Free energy of the spin-½ transverse-field Ising ferromagnet on the ruby lattice at T = 3/2

The infinite ruby lattice has sites A to F in each cell (x,y). The bonds are A–B, A–C, A–D(−1,0), A–E(0,−1), B–C, B–D, B–F(0,−1), C–E, C–F(−1,0), D–E, D–F, E–F and their translates, where a bare letter means cell 0. Each site has Pauli matrices X, Y, Z, and H is the sum of −XᵢXⱼ over bonds and −3 Zᵢ over sites. Bound f = −T ln tr e^(−H/T) per site.

Bounds are rounded outwards (lower ones down, upper ones up). Gaps and their scale Δ come from the printed numbers, and Δ is rounded up.

Cover the lattice with copies of a tile of N sites. The product of their Gibbs states gives Nf ≤ −T ln tr e^(−H_tile/T) + ⟨cut bonds⟩ (Gibbs–Bogoliubov). For a lower bound, put bonds related by H's symmetries in one class, and divide each coupling in the tile by the share of its class that the tiles keep. H is then the mean of that tiling's symmetric images, and as f is concave in H, Nf is at least the scaled tile's free energy.

The tile 1 = A, 2 = B, 3 = C, 4 = D, 5 = E, 6 = F has the trace e^(12.521) + e^(10.40) + e^(9.18) + e^(8.11) + e^(7.78) + … ≈ 327882, and the cut bonds average zero, so f ≤ −3.1751. Scaling 2–4, 3–5 by 3 makes the trace e^(13.5056) + e^(12.265) + e^(9.61) + e^(9.40) + e^(8.98) + … ≈ 993497, so f ≥ −3.4523.

Now order the sites by y, then x, then letter. Give each a shield, a few earlier sites, and let h be its bonds to earlier sites plus its field. By strong subadditivity, f is at least the mean over sites of ⟨h⟩ − T[S(site and shield) − S(shield)]. Each term alone is at least −T ln λmax(R), where R is e^(−h/T) traced over the site.
A has the earlier neighbours D(−1,0), E(0,−1), and R has eigenvalues 7.524 (×2), 11.15 (×2). Its shield then grows by F(−1,0), F(0,−1).
B has the earlier neighbours A, F(0,−1), and R has eigenvalues 7.524 (×2), 11.15 (×2). Its shield then grows by F(−1,0), E(1,−1).
C has the earlier neighbours B, A, F(−1,0), and R has eigenvalues 8.355 (×6), 16.98 (×2). Its shield then grows by E(1,−1).
D has the earlier neighbour B, and R = 8.355. Its shield then grows by C, E(1,−1), F(1,−1).
E has the earlier neighbours D, C, and R has eigenvalues 7.524 (×2), 11.15 (×2). Its shield then grows by F(1,−1), E(1,−1).
F has the earlier neighbours E, D, and R has eigenvalues 7.524 (×2), 11.15 (×2). Its shield then grows by F(1,−1), E(1,−1).
So −(1/4) ln(11.15 × 11.15 × 16.98 × 8.355 × 11.15 × 11.15) gives f ≥ −3.66. The Markov entropy decomposition instead minimizes that mean over density matrices that agree wherever their images under H's symmetries overlap, with shields grown to k sites. Its gap to the best tiling's f ≤ −3.1751 is given relative to Δ = 2.25, the most that the best lower bound lets f lie below −T ln 2.
k | unknown averages | f ≥ | gap/Δ | time
1 | 66 | −3.3360 | 7.2% | 0.3 s
2 | 66 | −3.3179 | 6.3% | 0.4 s
3 | 271 | −3.2945 | 5.3% | 0.6 s
4 | 1031 | −3.2821 | 4.8% | 4 s

These are some uncertified averages in the density matrices that attain those bounds.
average | k = 1 | k = 2 | k = 4
⟨XX⟩ on A, B | 0.383 | 0.373 | 0.341
⟨XX⟩ on A, D(−1,0) | 0.380 | 0.364 | 0.310
⟨Z⟩ on A | 0.802 | 0.813 | 0.833
⟨XX⟩ on D(−1,0), E(0,−1) | 0.442 | 0.426 | 0.183
⟨XX⟩ on A, F(0,−1) | 0.434 | 0.329 | 0.233
⟨XX⟩ on B, F(−1,0) | 0.374 | 0.399 | 0.205

With translations as the only lattice symmetry, k = 2 gives −3.3287. For comparison, the high-temperature series −T ln 2 − (11/2)T⁻¹ − (1/3)T⁻² + (149/12)T⁻³ is no bound. It is set beside the bounds on f here.
T | k = 2 ≥ | tiles ≤ | series
6 | −5.061 | −4.982 | −5.027
3 | −3.651 | −3.531 | −3.490
3/2 | −3.318 | −3.175 | −1.176
3/4 | −3.297 | −3.132 | 20.986
3/8 | −3.318 | −3.130 | 218.160